A sum of squares for a compass model in a field on the complete bipartite graph of 2 + 4 sites

Each site has a spin ½ with Pauli matrices X, Y, Z, and a string is a product of these. Enclose the lowest eigenvalue E₀ of
  (a) H = Y₁Y₃ + X₁X₄ + Z₁Z₅ + Z₁Z₆ + Z₂Z₃ + Z₂Z₄ + X₂X₅ + Y₂Y₆ − Z₁ − Z₂ − Z₃ − Z₄ − Z₅ − Z₆
  (b) H = 3X₁X₃ + 3Y₁Y₄ + 3Z₁Z₅ + 3X₁X₆ + 3Y₂Y₃ + 3X₂X₄ + 3X₂X₅ + 3Z₂Z₆ − Z₁ − Z₂ − Z₃ − Z₄ − Z₅ − Z₆

Bounds are rounded outwards (lower ones down, upper ones up). Unless stated otherwise, percentages come from the rounded numbers as printed.

(a) Giving each term its own lowest eigenvalue, E₀ ≥ −14. The aim is to write the energy as a constant plus squares A†A, whose means cannot be negative. H is unchanged by the site permutation (1 2)(3 6)(4 5). Average the ground state over the group that this generates, and write ≃ between operators that then have equal means. Then H ≃ 2Y₁Y₃ + 2X₁X₄ + 2Z₁Z₅ + 2Z₁Z₆ − 2Z₁ − 2Z₃ − 2Z₄. In A†A, two strings with real coefficients leave a cross term only if they commute, and a relative factor i reverses that. Take
  A₁ = 8 + 3X₂X₅ + 3Y₂Y₆ + iY₁Z₂X₃ − iX₁Z₂Y₄ − 6Z₅Z₆
    A₁†A₁ = 120 + 48X₂X₅ + 48Y₂Y₆ − 96Z₅Z₆ + 6Y₁Y₂X₃X₅ − 6X₁Y₂Y₄X₅ − 6Y₁X₂X₃Y₆ + 6X₁X₂Y₄Y₆ ≃ 120 + 48X₁X₄ + 48Y₁Y₃ − 96Z₃Z₄ + 6Y₁Y₂X₃X₅ − 6X₁Y₂Y₄X₅ − 6X₁Y₂Y₃X₆ + 6X₁X₂Y₃Y₅
  A₂ = 4 − 4Z₁ − 4Z₅ − 4Z₆ + iX₁Y₃ − iY₁X₄ − iX₂Y₅ + iY₂X₆
    A₂†A₂ = 68 − 32Z₁ − 32Z₅ − 32Z₆ + 32Z₁Z₅ + 32Z₁Z₆ + 8Y₁Y₃ + 8X₁X₄ + 32Z₅Z₆ + 8X₂X₅ + 8Y₂Y₆ − 2X₁X₂Y₃Y₅ + 2X₁Y₂Y₃X₆ + 2Y₁X₂X₄Y₅ − 2Y₁Y₂X₄X₆ ≃ 68 − 32Z₁ − 32Z₄ − 32Z₃ + 32Z₁Z₅ + 32Z₁Z₆ + 16Y₁Y₃ + 16X₁X₄ + 32Z₃Z₄ − 2X₁X₂Y₃Y₅ + 2X₁Y₂Y₃X₆ + 2X₁Y₂Y₄X₅ − 2Y₁Y₂X₃X₅
Let W = A₁†A₁ + 3A₂†A₂, and compare it with the energy term by term:
operator | coefficient in W | in 48H
Y₁Y₃ | 48 + 3·16 = 96 | 96
X₁X₄ | 48 + 3·16 = 96 | 96
Z₁Z₅ | 3·32 = 96 | 96
Z₁Z₆ | 3·32 = 96 | 96
Z₁ | 3·(−32) = −96 | −96
Z₃ | 3·(−32) = −96 | −96
Z₄ | 3·(−32) = −96 | −96
Z₃Z₄ | −96 + 3·32 = 0 | 0
Y₁Y₂X₃X₅ | 6 + 3·(−2) = 0 | 0
X₁Y₂Y₄X₅ | −6 + 3·2 = 0 | 0
X₁Y₂Y₃X₆ | −6 + 3·2 = 0 | 0
X₁X₂Y₃Y₅ | 6 + 3·(−2) = 0 | 0
1 | 120 + 3·68 = 324 | 0
So 48H ≃ W − 324. As ⟨W⟩ ≥ 0, E₀ ≥ −27/4 = −6.75.

For an upper bound, take these blocks side by side (unnormalized, with Z = 1 on ↑):
  |↑↑↓⟩ + |↑↓↑⟩ − 6|↓↑↑⟩ on sites 1, 3 and 4, with ⟨Z₁⟩ = −17/19, ⟨Z₃⟩ = ⟨Z₄⟩ = 18/19, ⟨X₁X₄⟩ = ⟨Y₁Y₃⟩ = −6/19
  |↑↑↓⟩ + |↑↓↑⟩ − 6|↓↑↑⟩ on sites 2, 5 and 6, with ⟨Z₂⟩ = −17/19, ⟨Z₅⟩ = ⟨Z₆⟩ = 18/19, ⟨X₂X₅⟩ = ⟨Y₂Y₆⟩ = −6/19
A term's mean is the product of its parts' means in the blocks. This gives ⟨H⟩ = −6/19 − 6/19 + (−17/19)·(18/19) + (−17/19)·(18/19) + (−17/19)·(18/19) + (−17/19)·(18/19) − 6/19 − 6/19 + 17/19 + 17/19 − 18/19 − 18/19 − 18/19 − 18/19 = −2402/361 ≤ −6.6537.

Hence −6.75 ≤ E₀ ≤ −6.6537, a gap of 1.4% of the trial energy's depth below the spectrum's mean (at 0). Numerically (uncertified) E₀ ≈ −6.6858, so the lower bound has 67% of the slack. Of the unrounded lower bound's slack in the ground state, in shares rounded to add up, the squares in turn hold 83%, 17%.

(b) Term by term, E₀ ≥ −30. H is unchanged by the site permutation (1 2)(3 4)(5 6). Average the ground state over the group that this generates, and write ≃ between operators that then have equal means. Then H ≃ 6X₁X₃ + 6Y₁Y₄ + 6Z₁Z₅ + 6X₁X₆ − 2Z₁ − 2Z₃ − 2Z₅. Take
  A₁ = 3 − X₁X₆ + 2Y₂Y₃ − 2Z₃ − iX₁Y₃ − iX₁Y₂Z₃ − 2X₃X₆
    A₁†A₁ = 24 − 6X₁X₆ + 12Y₂Y₃ − 12Z₃ − 12X₃X₆ + 12X₁X₃ ≃ 24 − 6X₁X₆ + 12Y₁Y₄ − 12Z₃ − 12X₃X₆ + 12X₁X₃
  A₂ = 10 + 4X₁X₃ + 4Y₁Y₄ + 5Z₁Z₅ + 5X₁X₆ − Z₁ + iX₂Y₅
    A₂†A₂ = 184 + 80X₁X₃ + 80Y₁Y₄ + 100Z₁Z₅ + 100X₁X₆ − 20Z₁ + 40X₃X₆ − 10Z₅ + 10Z₁X₂X₅
  A₃ = 1 + 4Z₁Z₅ − 2Z₁ − Z₅ + 3iZ₁X₂Y₅
    A₃†A₃ = 31 + 12Z₁Z₅ − 12Z₁ − 18Z₅ + 24X₂X₅ − 6Z₁X₂X₅ ≃ 31 + 12Z₁Z₅ − 12Z₁ − 18Z₅ + 24X₁X₆ − 6Z₁X₂X₅
Let W = 10A₁†A₁ + 3A₂†A₂ + 5A₃†A₃:
operator | in W | in 60H
X₁X₃ | 10·12 + 3·80 = 360 | 360
Y₁Y₄ | 10·12 + 3·80 = 360 | 360
Z₁Z₅ | 3·100 + 5·12 = 360 | 360
X₁X₆ | 10·(−6) + 3·100 + 5·24 = 360 | 360
Z₁ | 3·(−20) + 5·(−12) = −120 | −120
Z₃ | 10·(−12) = −120 | −120
Z₅ | 3·(−10) + 5·(−18) = −120 | −120
X₃X₆ | 10·(−12) + 3·40 = 0 | 0
Z₁X₂X₅ | 3·10 + 5·(−6) = 0 | 0
1 | 10·24 + 3·184 + 5·31 = 947 | 0
So 60H ≃ W − 947. Thus E₀ ≥ −947/60 ≥ −15.7834.

For an upper bound, start from the uniform mixture with X₁X₃ = X₂X₄ = X₂X₅ = X₁X₆ = −1. With c = cos θ and s = sin θ, U = exp(iθG/2) has U†PU = cP + i·sPG if P anticommutes with G. Apply U in turn for
  G = Y₂X₄Z₆, c₁ = 24/25, s₁ = 7/25
  G = Y₁X₃Z₅, c₂ = 24/25, s₂ = 7/25
  G = Z₁X₃Y₄, c₃ = 24/25, s₃ = −7/25
  G = Z₂Y₃X₅, c₄ = 24/25, s₄ = −7/25
Only products of the fixed strings have nonzero means in the starting state, so ⟨X₁X₃⟩ = −c₂c₃c₄ = −13824/15625, ⟨Y₁Y₄⟩ = c₂s₃ = −168/625, ⟨Z₁Z₅⟩ = −s₂c₄ = −168/625, ⟨X₁X₆⟩ = −c₁c₂c₃ = −13824/15625, ⟨Y₂Y₃⟩ = c₁c₂s₄ = −4032/15625, ⟨X₂X₄⟩ = −c₁c₃c₄ = −13824/15625, ⟨X₂X₅⟩ = −c₁c₂c₄ = −13824/15625, ⟨Z₂Z₆⟩ = −s₁ = −7/25, ⟨Z₁⟩ = ⟨Z₂⟩ = ⟨Z₃⟩ = ⟨Z₄⟩ = ⟨Z₅⟩ = ⟨Z₆⟩ = 0. This gives ⟨H⟩ = 3·(−13824/15625) + 3·(−168/625) + 3·(−168/625) + 3·(−13824/15625) + 3·(−4032/15625) + 3·(−13824/15625) + 3·(−13824/15625) + 3·(−7/25) ≤ −13.8437.

Hence −15.7834 ≤ E₀ ≤ −13.8437, a gap of 14% of the trial energy's depth below the spectrum's mean (at 0). Numerically E₀ ≈ −15.0184, so the upper bound has 61% of the slack. The squares hold 28%, 42%, 30%.